Lehmann's bounds on two ¹Σ⁺ levels of BeLi⁵⁺ at R = 2.5 bohr

Two electrons move in the continuum around fixed nuclei: Be and Li are a distance R apart, where R = 2.5. In atomic units Ĥ = h₁ + h₂ + 1/r₁₂, with h = −∇²/2 − 4/r_Be − 3/r_Li. Energies omit the nuclear repulsion, 12/2.5 = 4.8. The point group is C∞v, of whose rotations about the z axis only multiples of 45° are used to sort the states. In the sector ¹Σ⁺ (totally symmetric), the levels are E₀ ≤ E₁ ≤ …, with each multiplet counted once. Enclose the lowest few together.

Energy bounds are rounded outwards (lower ones and ρ down, upper ones up), and certified gaps are rounded up. The height above E₀ and its percentage come from the printed bounds.

The states of h below −1.16 are counted by the eigenvalues above 1 of its Birman–Schwinger kernel. Expanding that in 1300 Sturmians, with a bound on the rest, shows that eigenvalue number 29 is at most 0.989, so there are only 28: 10×σ + 5×π + 3×δ + φ. Gaussian orbitals |i⟩ approximate those, and 4×σ + 2×π more allow for correlation. Bounds on their residuals prove h ≥ Σ eᵢ|i⟩⟨i| − 1.16(1 − P), where P projects on all 36. These are the main ones used below, with their radius about the centre of charge, their mean inverse distance from each kind of centre (which shows where they sit) and their e:

orbital | √⟨r²⟩ | ⟨1/r_Be⟩ | ⟨1/r_Li⟩ | e
1σ | 1.15 | 4.00 | 0.40 | −9.211
2σ | 1.51 | 0.41 | 2.99 | −6.123
3σ | 1.16 | 0.95 | 0.72 | −3.606
4σ | 2.1 | 1.04 | 0.32 | −2.927
5σ | 2.6 | 0.34 | 0.80 | −2.312
6σ | 1.8 | 0.72 | 0.78 | −2.134

Without repulsion a configuration has its bare energy, the sum of its e. A state with an electron outside P is only known to lie above −9.211 − 1.16 = −10.371, a ceiling on every bound from these orbitals. Bazley's projection restores part of the repulsion: by Cauchy–Schwarz, 1/r₁₂ is at least the operator that is (Q r₁₂ Q)⁻¹ on a set Q of configurations and 0 elsewhere, so that replacement lowers every level.

Alone in Q, a configuration is lifted by 1/⟨r₁₂⟩, which is less than its true ⟨1/r₁₂⟩, while the others stay at their bare energies. The lowest few are:

sector | configuration | bare | ⟨r₁₂⟩ | bare + 1/⟨r₁₂⟩ | ⟨1/r₁₂⟩
¹Σ⁺ | (1σ)² | −9.211 − 9.211 = −18.422 | 0.5469 | −16.59 | 2.50
¹Σ⁺ | 1σ 2σ | −9.211 − 6.123 = −15.334 | 2.522 | −14.94 | 0.409
¹Σ⁺ | 1σ 3σ | −9.211 − 3.606 = −12.817 | 1.440 | −12.12 | 0.949
¹Σ⁺ | (2σ)² | −6.123 − 6.123 = −12.246 | 0.7359 | −10.89 | 1.86
¹Σ⁺ | 1σ 4σ | −9.211 − 2.927 = −12.138 | 1.378 | −11.41 | 1.01
¹Σ⁺ | 1σ 5σ | −9.211 − 2.312 = −11.523 | 3.306 | −11.22 | 0.336
¹Σ⁺ | 1σ 6σ | −9.211 − 2.134 = −11.345 | 2.049 | −10.86 | 0.719

That projection supplies a ρ ≤ Eₙ. Take the lowest n Ritz functions ψ of K correlated Gaussians, with upper bounds λ and residuals r = (Ĥ − λ)ψ. If their matrix of (Ĥ − x)(Ĥ − ρ) has k negative eigenvalues, then at least k levels lie between x and ρ, so Eₙ₋ₖ > x. That is Lehmann's bound. Even with half its kinetic energy, h is certified to stay above −19.7. So with T the electrons' kinetic energy and any s > 0, Ĥ + c ≥ (T + s)/2 for c = 39.4 + s/2. Dividing the product by Ĥ + c gives a weighted bound, in which (ρ + c)μ takes the place of ‖r‖² when x is near λ, for a certified μ ≥ 2⟨r|(T + s)⁻¹|r⟩. For comparison, "one by one" estimates the gap from applying that to single functions from the top down, each taking as its ρ the better of the result for the level above and Bazley's bound on it.

¹Σ⁺ has 14·15/2 (σ⊗σ) + 7·8/2 (π⊗π) + 3·4/2 (δ⊗δ) + 1·2/2 (φ⊗φ) = 140 configurations. With Q made from the lowest orbitals:

orbitals | size of Q | E₀ ≥ | E₁ ≥ | E₂ ≥
1 | 1 | −16.594 | −15.334 | −12.817
2 | 3 | −16.594 | −14.938 | −12.817
3 | 6 | −16.571 | −14.934 | −12.138
5 | 7 | −16.568 | −14.934 | −12.138
8 | 13 | −16.537 | −14.933 | −12.097
12 | 25 | −16.527 | −14.931 | −12.065
18 | 47 | −16.513 | −14.930 | −12.054
28 | 77 | −16.508 | −14.930 | −12.048
32 | 106 | −16.465 | −14.928 | −12.037
36 | 140 | −16.298 | −14.927 | −12.006

Take n = 2, ρ = −12.006, s = 10 and c = 44.4. In brackets is each Ritz value's gap to its weighted lower bound, with both rounded outwards:

K | λ₀ | λ₁ | seconds
8 | −15.929 (1.993) | −14.760 (2.858) | 0.3
16 | −16.046 (0.318) | −14.878 (0.681) | 0.6
32 | −16.060 (0.030) | −14.904 (0.065) | 1.2
64 | −16.0622 (0.0022) | −14.9071 (0.0041) | 3.4
128 | −16.06237 (0.00015) | −14.90727 (0.00022) | 10
256 | −16.062383 (0.000018) | −14.907285 (0.000047) | 36

At K = 256, the certified gaps compare with the estimates from the matrix's diagonal alone:

level | ‖r‖²/(ρ − λ) | unweighted gap | μ(ρ + c)/(ρ − λ) | weighted gap | one by one
E₀ | 1.35/4.056383 ≈ 0.33 | 0.34 | 2.16×10⁻⁶·32.394/4.056383 ≈ 1.7×10⁻⁵ | 0.000018 | 5.5×10⁻⁵
E₁ | 1.07/2.901285 ≈ 0.37 | 0.37 | 4.12×10⁻⁶·32.394/2.901285 ≈ 4.6×10⁻⁵ | 0.000047 | 4.6×10⁻⁵

level | leading configurations (uncertified) | best enclosure | height above E₀
E₀ | (1σ)² 98% | [−16.062401, −16.062383] | —
E₁ | 1σ 2σ over 99% | [−14.907332, −14.907285] | [1.155051, 1.155116] (±0.0028%)